Anticommuting sets for a cluster–Ising model on an infinite decorated chain of three sites per cell

Each site has a spin ½ with Pauli matrices X, Y, Z, and a string is a product of these. H is the sum of h over all shifts of the site numbers by multiples of 3. Enclose the ground-state energy per cell, e₀, for
  (a) h = −2Z₂Z₃X₄Z₆Z₈ − 2Z₁Z₂X₅Z₆Z₇Z₈ − 4Z₁Z₂X₃Z₄ − 2Y₁Y₃ − Y₁Y₅ − 3Y₂Y₃ − 3Y₂Y₄ − 3Y₂Y₅ − 3Y₃Y₄
  (b) h = −Z₂Z₃X₄Z₆Z₈ − 2Z₁Z₂X₅Z₆Z₇Z₈ − 2Z₁Z₂X₃Z₄ − 4X₁X₃ − 2X₁X₅ − 2X₂X₃ − 2X₂X₄ − 2X₂X₅ − 2X₃X₄

Bounds are rounded outwards (lower ones down, upper ones up). Percentages come from the rounded numbers as printed.

(a) Giving each term its own lowest eigenvalue, e₀ ≥ −23. After averaging the state over shifts, a string and its shifts have the same mean. These terms anticommute:
  Z₂Z₃X₄Z₆Z₈ with Y₁Y₃, Y₂Y₅, Y₅Y₆, Y₅Y₈, Y₆Y₇, Y₈Y₉, Y₈Y₁₀, Y₈Y₁₁
  Z₁Z₂X₅Z₆Z₇Z₈ with Y₁Y₃, Y₂Y₃, Y₂Y₄, Y₄Y₆, Y₄Y₈, Y₇Y₉, Y₇Y₁₁, Y₈Y₉, Y₈Y₁₀, Y₈Y₁₁
  Z₁Z₂X₃Z₄ with Y₁Y₅, Y₂Y₅, Y₄Y₆, Y₄Y₈
  Y₁Y₅ with Z₅Z₆X₇Z₉Z₁₁, Z₄Z₅X₈Z₉Z₁₀Z₁₁, Z₄Z₅X₆Z₇
  Y₂Y₄ with Z₄Z₅X₈Z₉Z₁₀Z₁₁, Z₄Z₅X₆Z₇
  Y₂Y₅ with Z₅Z₆X₇Z₉Z₁₁, Z₄Z₅X₈Z₉Z₁₀Z₁₁, Z₄Z₅X₆Z₇
  Y₃Y₄ with Z₄Z₅X₈Z₉Z₁₀Z₁₁, Z₄Z₅X₆Z₇
A sum Σ aP of mutually anticommuting strings squares to Σ a², so it is at least −√(Σ a²). Splitting the terms into such groups,
  −4Z₁Z₂X₃Z₄ − 3Y₂Y₅ ≥ −√(16 + 9) = −5
  −3Y₂Y₄ − 2Z₁Z₂X₅Z₆Z₇Z₈ ≥ −√(9 + 4) = −√13
  −3Y₆Y₇ − 2Z₂Z₃X₄Z₆Z₈ ≥ −√(9 + 4) = −√13
  −2Y₁Y₃ − 3Y₂Y₃ − Y₁Y₅ ≥ −6 (term by term)
and e₀ ≥ −11 − 2√13 ≥ −18.2112.

Putting a = ⟨P⟩ gives Σ⟨P⟩² ≤ 1 on any such set. These inequalities can be added with weights, even where the sets overlap. The weighted sets
  1 × {Z₁Z₂X₃Z₄, Y₁Y₅}
  3 × {Z₁Z₂X₃Z₄, Y₂Y₅}
  3 × {Y₂Y₄, Z₄Z₅X₆Z₇}
  1 × {Z₂Z₃X₄Z₆Z₈, Y₁Y₃}
  3 × {Z₂Z₃X₄Z₆Z₈, Y₆Y₇}
  1 × {Z₁Z₂X₅Z₆Z₇Z₈, Y₁Y₃}
  3 × {Z₁Z₂X₅Z₆Z₇Z₈, Y₂Y₃}
add up to 4⟨Z₂Z₃X₄Z₆Z₈⟩² + 4⟨Z₁Z₂X₅Z₆Z₇Z₈⟩² + 7⟨Z₁Z₂X₃Z₄⟩² + 2⟨Y₁Y₃⟩² + ⟨Y₁Y₅⟩² + 3⟨Y₂Y₃⟩² + 3⟨Y₂Y₄⟩² + 3⟨Y₂Y₅⟩² + 3⟨Y₃Y₄⟩² ≤ 15. By Cauchy–Schwarz, with each squared coupling divided by its coefficient in that sum,
  ⟨h⟩² ≤ 15·(4/4 + 4/4 + 16/7 + 4/2 + 1 + 9/3 + 9/3 + 9/3 + 9/3) = 2025/7,
so e₀ ≥ −45√7/7 ≥ −17.0085.

For an upper bound, start from the uniform mixture with Y₂Y₃ = Y₂Y₄ = Y₂Y₅ = 1, repeated every three sites. With c = cos θ and s = sin θ, U = exp(iθG/2) has U†PU = cP + i·sPG if P anticommutes with G. Apply U, with all its repeats, for
  G = Y₂X₄Z₅X₆Z₇, c₁ = 40/41, s₁ = −9/41
Only products of the fixed strings have nonzero means in the starting state, so ⟨Z₂Z₃X₄Z₆Z₈⟩ = ⟨Z₁Z₂X₅Z₆Z₇Z₈⟩ = 0, ⟨Z₁Z₂X₃Z₄⟩ = −s₁ = 9/41, ⟨Y₁Y₃⟩ = ⟨Y₂Y₄⟩ = ⟨Y₃Y₄⟩ = c₁ = 40/41, ⟨Y₁Y₅⟩ = c₁³ = 64000/68921, ⟨Y₂Y₃⟩ = 1, ⟨Y₂Y₅⟩ = c₁² = 1600/1681. This gives ⟨h⟩ = −4·(9/41) − 2·(40/41) − 64000/68921 − 3 − 3·(40/41) − 3·(1600/1681) − 3·(40/41) ≤ −15.4669.

Hence −17.0085 ≤ e₀ ≤ −15.4669, a gap of 10% of the trial energy's depth below the spectrum's mean (at 0). A ring of 12 sites gives −15.632 (uncertified).

(b) Term by term, e₀ ≥ −19. These terms anticommute:
  Z₂Z₃X₄Z₆Z₈ with X₁X₃, X₂X₄, X₂X₅, X₃X₄, X₄X₆, X₄X₈, X₅X₆, X₅X₈, X₆X₇, X₈X₉, X₈X₁₀, X₈X₁₁
  Z₁Z₂X₅Z₆Z₇Z₈ with X₁X₃, X₁X₅, X₂X₃, X₂X₄, X₂X₅, X₄X₆, X₄X₈, X₅X₆, X₅X₇, X₅X₈, X₇X₉, X₇X₁₁, X₈X₉, X₈X₁₀, X₈X₁₁
  Z₁Z₂X₃Z₄ with X₁X₃, X₁X₅, X₂X₃, X₂X₅, X₃X₄, X₄X₆, X₄X₈
  X₁X₅ with Z₅Z₆X₇Z₉Z₁₁, Z₄Z₅X₈Z₉Z₁₀Z₁₁, Z₄Z₅X₆Z₇
  X₂X₄ with Z₄Z₅X₈Z₉Z₁₀Z₁₁, Z₄Z₅X₆Z₇
  X₂X₅ with Z₅Z₆X₇Z₉Z₁₁, Z₄Z₅X₈Z₉Z₁₀Z₁₁, Z₄Z₅X₆Z₇
  X₃X₄ with Z₄Z₅X₈Z₉Z₁₀Z₁₁, Z₄Z₅X₆Z₇
Grouping the terms,
  −4X₁X₃ − 2Z₁Z₂X₃Z₄ ≥ −√(16 + 4) = −2√5
  −2X₃X₄ − Z₂Z₃X₄Z₆Z₈ ≥ −√(4 + 1) = −√5
  −2X₂X₅ − 2Z₁Z₂X₅Z₆Z₇Z₈ ≥ −√(4 + 4) = −2√2
  −2X₂X₃ − 2X₂X₄ − 2X₁X₅ ≥ −6 (term by term)
and e₀ ≥ −6 − 2√2 − 3√5 ≥ −15.5367.

The weighted sets
  2 × {Z₁Z₂X₃Z₄, X₁X₃}
  2 × {Z₁Z₂X₃Z₄, X₃X₄}
  1 × {Z₁Z₂X₃Z₄, X₂X₅}
  2 × {Z₂Z₃X₄Z₆Z₈, X₂X₄}
  1 × {Z₂Z₃X₄Z₆Z₈, X₂X₅}
  2 × {Z₁Z₂X₅Z₆Z₇Z₈, X₁X₃}
  2 × {Z₁Z₂X₅Z₆Z₇Z₈, X₂X₃}
  2 × {Z₁Z₂X₅Z₆Z₇Z₈, X₁X₅}
add up to 3⟨Z₂Z₃X₄Z₆Z₈⟩² + 6⟨Z₁Z₂X₅Z₆Z₇Z₈⟩² + 5⟨Z₁Z₂X₃Z₄⟩² + 4⟨X₁X₃⟩² + 2⟨X₁X₅⟩² + 2⟨X₂X₃⟩² + 2⟨X₂X₄⟩² + 2⟨X₂X₅⟩² + 2⟨X₃X₄⟩² ≤ 14. By Cauchy–Schwarz,
  ⟨h⟩² ≤ 14·(1/3 + 4/6 + 4/5 + 16/4 + 4/2 + 4/2 + 4/2 + 4/2 + 4/2) = 1106/5,
so e₀ ≥ −14.8728.

For an upper bound, take the uniform mixture with X₁X₃ = X₂X₄ = X₂X₅ = 1, repeated every three sites. Only products of the fixed strings have nonzero means, so ⟨Z₂Z₃X₄Z₆Z₈⟩ = ⟨Z₁Z₂X₅Z₆Z₇Z₈⟩ = ⟨Z₁Z₂X₃Z₄⟩ = 0, ⟨X₁X₅⟩ = ⟨X₂X₃⟩ = ⟨X₃X₄⟩ = 1. This gives ⟨h⟩ = −4 − 2 − 2 − 2 − 2 − 2 = −14.

Hence −14.8728 ≤ e₀ ≤ −14, a gap of 6.2% of the trial energy's depth below the spectrum's mean (at 0). A ring of 12 sites gives −14.140.